Is there a gap in a qubit chain with the move 001 ↔ 100?

Each site of an infinite chain has the states |0⟩, |1⟩, and H = Σhᵢ, where hᵢ acts on 3 consecutive sites as P₁, the projector on
P₁: 2|001⟩ − 3|100⟩
Bound Δ, the infimum of the positive spectrum over all finite defects and domain walls between zero-energy states.

All bounds are rounded outwards (lower ones down, upper ones up). The percentage width comes from the printed bounds, as does the percentage after “at least”, which is rounded down.

The moves conserve the count N(1). Up to period 3, the repeating patterns on which no term acts are 0, 1, 01 and 011.

Upper bounds. H maps a finite defect in such patterns only to other shapes and positions of it, and any positive level among these is at least Δ (z is the Bloch phase per step, tried at ±1). A search of hundreds of defects for low levels gave this example:
- …000 1 000… only hops, in steps of 2. On it 13H = 13 − 6z − 6z⁻¹. At z = 1 this is 1/13.

On 4 sites, h₁+h₂ splits the strings on which it acts into connected classes:
0001 0100 (and 1 more with this spectrum): [[4,−6], [−6,9]]/13, eigenvalues 0, 1
0011 1001 1100: [[4,−6,0], [−6,13,−6], [0,−6,9]]/13, eigenvalues 0, 7/13, 19/13

On 5 sites, h₁+h₂+h₃ has these classes:
00001 00100 10000 (and 3 more with this spectrum): [[4,−6,0], [−6,13,−6], [0,−6,9]]/13, eigenvalues 0, 7/13, 19/13
00010 01000: [[4,−6], [−6,9]]/13, eigenvalues 0, 1
00111 10011 11001 11100: [[4,−6,0,0], [−6,13,−6,0], [0,−6,13,−6], [0,0,−6,9]]/13, characteristic polynomial x(x − 1)(169x² − 338x + 97), eigenvalues 0, (13 − 6√2)/13, 1, (13 + 6√2)/13

On 6 sites, h₁+h₂+h₃+h₄ has these lowest classes:
000011 001001 001100 100001 100100 110000: [[4,−6,0,0,0,0], [−6,17,−6,−6,0,0], [0,−6,13,0,−6,0], [0,−6,0,13,−6,0], [0,0,−6,−6,22,−6], [0,0,0,0,−6,9]]/13, characteristic polynomial x(x − 1)(169x² − 338x + 97)(169x² − 507x + 266), eigenvalues 0, (13 − 6√2)/13, (39 − √457)/26, 1, (13 + 6√2)/13, …
001111 100111 110011 111001 111100: [[4,−6,0,0,0], [−6,13,−6,0,0], [0,−6,13,−6,0], [0,0,−6,13,−6], [0,0,0,−6,9]]/13, characteristic polynomial x(169x² − 260x + 55)(169x² − 416x + 211), eigenvalues 0, (10 − 3√5)/13, (16 − 3√5)/13, (10 + 3√5)/13, (16 + 3√5)/13

Lower bounds. Let εₘ be the least nonzero level of m consecutive terms with open ends. Terms more than 2 apart commute, so their products are ≥ 0, and ‖h‖ ≤ 1. Squaring the block and adding its translates, as Knabe did, then gives Δ ≥ (mεₘ − 2²)/(m − 2), which no length below makes positive. More flexibly, a semidefinite program makes Σᵢⱼhᵢhⱼ/(m − |i − j|) − γΣhᵢ/m + Y⊗1 − 1⊗Y ≥ 0 on the block, where Y acts on the excited states of m − 1 terms, within each class of strings that they connect. Over all translates Y cancels and only distant products are missing, so H² ≥ γH and Δ ≥ γ.
m | largest matrix | εₘ ≥ | in the class of | unknowns in Y | γ | seconds
3 | 4 | 0.3472 | 00111 | 5 | 0.0769230 | 0.02
4 | 6 | 0.2532 | 001111 | – | not run | <0.01
5 | 10 | 0.2005 | 0011111 | – | not run | 0.01
6 | 15 | 0.1683 | 00111111 | – | not run | 0.02
7 | 21 | 0.1471 | 001111111 | – | not run | 0.04
8 | 35 | 0.1325 | 0011111111 | – | not run | 0.07
9 | 56 | 0.1221 | 00111111111 | – | not run | 0.1

What mattered at m = 3. Each version of that inequality is limited by a worst block state (uncertified), whose products at distance 0, 1, … add up to about the best γ, in units of its energy. With Y = 0 it has 50, ≈0, 50% of its energy on successive terms (averaged over degenerate states), whereas Y forces equal shares.
version | products by distance | γ
Y = 0 | 1.000, ≈0, −1.385 | none
full | 1.0000, −0.4178, −0.5053 | 0.0769230

So 0.0769230 ≤ Δ ≤ 1/13, a width of under 0.001% of the upper bound. The level ε₉ exceeds Δ by at least 58%.